Weighted clusters for the spin-1/2 Heisenberg model on a bond-depleted face-centred cubic lattice, J = (1, 1, 1, 0.5)

Spins 1/2 sit on an infinite face-centred cubic lattice with 1/6 of its bonds removed. Its 3D cell has two sites (A1, A2), and A2(1,0,1) is A2 shifted by (1,0,1) cells. Each cell's ten bonds form four symmetry classes:
class 1, J₁ = 1: A1–A2(1,0,1), A1–A2(0,−1,1) (making chains)
class 2, J₂ = 1: A1–A2(1,0,0), A1–A2(0,−1,0) (making chains)
class 3, J₃ = 1: A1–A1(1,0,0), A1–A1(0,1,0), A2–A2(1,0,0), A2–A2(0,1,0) (making sheets)
class 4, J₄ = 0.5: A1–A2, A1–A2(1,−1,0) (making chains)
H = Σ J Sᵢ·Sⱼ counts each bond once, with ħ = 1. Bound the ground-state energy per site, e.

Bounds are rounded outwards (lower ones down, upper ones up), and a tiny safety margin can shift even round values. Gaps and percentages come from the printed numbers.

Let c₁, c₂, c₃, c₄ be the means of ⟨S·S⟩ over each class. Then e = c₁ + c₂ + 2c₃ + 0.5 c₄. Adding angular momenta shows 2c₁ + 2c₂ + 4c₃ ≥ −5/2 on an eight-arm star and 2c₁ + 2c₂ + 4c₃ + 2c₄ ≥ −3 on a ten-arm star. Multiplying by 0.25 and 0.25 and summing gives e ≥ −1.3750.

Any state bounds e from above. These repeat a unit along the given cell vectors, perhaps with commuting or disjoint gates on top, so that interval arithmetic can evaluate them on the infinite lattice.
optimized unit | repeated by | e ≤
four unentangled spins | (1,1,0) (1,−1,0) (0,0,1) | −0.875 + 10⁻⁶
four spins with 20 commuting gates exp(−iθSᶻSᶻ), one a bond, in local axes | (1,1,0) (1,−1,0) (0,0,1) | −1.0167
one 16-site cluster | (2,0,−1) (1,1,1) (0,2,−1) | −0.9522
one 16-site cluster joined by four 4-site gates | (2,0,−1) (1,1,1) (0,2,−1) | −0.9875

For Anderson's cluster bound, spread one cell's total couplings, 2 for c₁, 2 for c₂, 4 for c₃ and 1 for c₄, over the matching terms in a cluster, to make an operator W. Averaged over its symmetry copies, ⟨W⟩ = 2e in the ground state, so e ≥ λ/2 for its lowest eigenvalue λ. The weights can be tuned, and other terms added with weights that cancel over equivalent places, since neither changes that average. These are six of 50 clusters tried with tuned weights, each the best trade-off of bound and simplicity in its size range, except V, picked as a weaker contrast:
I, a class-1 bond with three of its 18 neighbours: A1, A2(1,0,1), A1(0,0,1), A2(0,0,1), A2(1,−1,1)
II, A1 with four of its ten neighbours and three further sites: A1, A2(1,0,0), A2(0,−1,0), A1(0,0,−1), A2, A2(1,−1,0), A1(1,1,−1), A1(−1,−1,−1)
III, a square with six of its 24 neighbours: A1, A2(1,0,0), A1(0,0,−1), A2(0,−1,0), A2, A2(1,−1,0), A1(1,1,−1), A1(−1,−1,−1), A1(1,1,0), A1(−1,−1,0)
IV, a square with eight of its 24 neighbours and one further site: A1, A2(1,0,0), A1(0,0,−1), A2(0,−1,0), A2(1,0,−1), A2(0,−1,−1), A1(0,0,−2), A2, A2(1,−1,0), A1(1,0,−1), A1(−1,0,−1), A1(0,1,−1), A1(0,−1,−1)
V, A1 with eight of its ten neighbours and four further sites: A1, A2, A2(1,−1,0), A2(1,0,0), A2(0,−1,0), A1(1,−1,0), A1(−1,1,0), A1(1,0,0), A1(−1,0,0), A1(0,1,0), A1(0,−1,0), A2(0,0,1), A2(1,−1,1)
VI, A1 with its ten neighbours and five further sites: A1, A2(1,0,0), A2(0,−1,0), A1(0,0,−1), A2, A2(1,−1,0), A2(1,0,1), A2(0,−1,1), A1(1,0,0), A1(−1,0,0), A1(0,1,0), A1(0,−1,0), A2(0,0,1), A2(1,−1,1), A1(1,1,0), A1(−1,−1,0)

The table has certified lower bounds on e, with the number of free weights in brackets. The gap is from a row's best bound to the best trial state's energy, relative to that energy's magnitude, 1.0167.
cluster | sites | bonds by class | equal weights | tuned weights | added pair terms | added four-site terms | gap | seconds
I | 5 | 1+1+2+2 | −1.3751 | none free | none free | none free | 35% | <0.1
II | 8 | 4+2+4+2 | −1.3038 | −1.3033 (1) | −1.3026 (2) | none free | 28% | 0.2
III | 10 | 4+4+4+2 | −1.3027 | −1.2462 (2) | −1.2432 (7) | −1.2430 (13) | 22% | 0.5
IV | 13 | 8+4+8+6 | −1.2996 | −1.1251 (5) | −1.1251 (13) | not run | 11% | 0.7
V | 13 | 4+6+12+8 | −1.3778 | −1.2956 (5) | −1.2748 (11) | not run | 25% | 0.4
VI | 16 | 10+8+16+6 | −1.2600 | −1.1251 (9) | −1.1251 (23) | not run | 11% | 19
On IV, tuned weights close 62% of the gap from −1.2996 and added pair terms none. The 10 sites of III beat the 13 of V by 0.0318.

Number the sites of IV from 1 to 13. Each row's terms share its weight evenly.
for | terms | equal weight | mean in a ground state of that W | tuned weight
c₁ | 2–3, 3–4 | 0.5 | −0.193 | 2
c₁ | 5–7, 6–7 | 0.5 | −0.497 | 0
c₁ | 8–11, 8–12, 9–10, 9–13 | 1 | −0.345 | 0
c₂ | 1–2, 1–4 | 1 | −0.456 | 0
c₂ | 3–5, 3–6 | 1 | −0.268 | 2
c₃ | 2–8, 2–9, 4–8, 4–9 | 2 | −0.359 | 0
c₃ | 3–10, 3–11, 3–12, 3–13 | 2 | −0.324 | 4
c₄ | 1–8, 1–9 | 1/3 | 0.231 | 0
c₄ | 5–10, 5–12, 6–11, 6–13 | 2/3 | 0.157 | 1
Equal weights let c₁ be −0.497 on 5–7 but −0.193 on the equivalent 2–3. Tuning gives these two terms the weights 0 and 1.0, and both means become −0.312 in a mixture of the tuned W's lowest states. For total Sᶻ = 7/2, 9/2, 11/2, 13/2, W's lowest levels are −2.2500, −2.2500, −2.2500, 2.2500, and no other sector goes below the least of them. With these rounded weights, interval Cholesky factorization proves W ≥ −2.2501, so e ≥ −1.1251.

So −1.1251 ≤ e ≤ −1.0167, which is 0.1417 to 0.2501 below the unentangled state's −0.875. Diagonalizing 20 sites with periods (2,2,0) (2,−1,1) (1,−1,−1) gives an uncertified −0.9808, which the upper bound rules out for the infinite lattice.
uncertified mean | optimum of cluster IV | best trial state | difference × coefficient in e
c₁ | −0.3125 | −0.2884 | 0.0241
c₂ | −0.3125 | −0.2769 | 0.0356
c₃ | −0.3125 | −0.2831 | 0.0588
c₄ | 0.2500 | 0.2294 | −0.0103
The last column adds up to 0.1082, which differs from cluster IV's gap of 0.1084 owing to rounding.

Retuning cluster IV, without added terms, at other values of J₂ gives these bounds, beside its uncertified means:
J₂ | e ≥ | c₁ | c₂ | c₃ | c₄
0.25 | −1.1203 | −0.30 | 0.23 | −0.34 | −0.39
0.5 | −1.0643 | −0.31 | 0.20 | −0.33 | −0.38
0.75 | −1.0504 | −0.32 | −0.28 | −0.32 | 0.24
1.25 | −1.2060 | −0.30 | −0.33 | −0.30 | 0.25
1.5 | −1.2919 | −0.29 | −0.35 | −0.30 | 0.25
2 | −1.4756 | −0.28 | −0.38 | −0.28 | 0.24
Used as a trial state at another J₂, the original ground state has energy e + (c₂)(J₂ − 1), which can't be below that row's bound. Since e ≤ −1.0167, J₂ = 2 gives c₂ ≥ (−1.4756 + 1.0167)/1 ≥ −0.459 and J₂ = 0.5 gives c₂ ≤ (−1.0643 + 1.0167)/(−0.5) ≤ 0.096.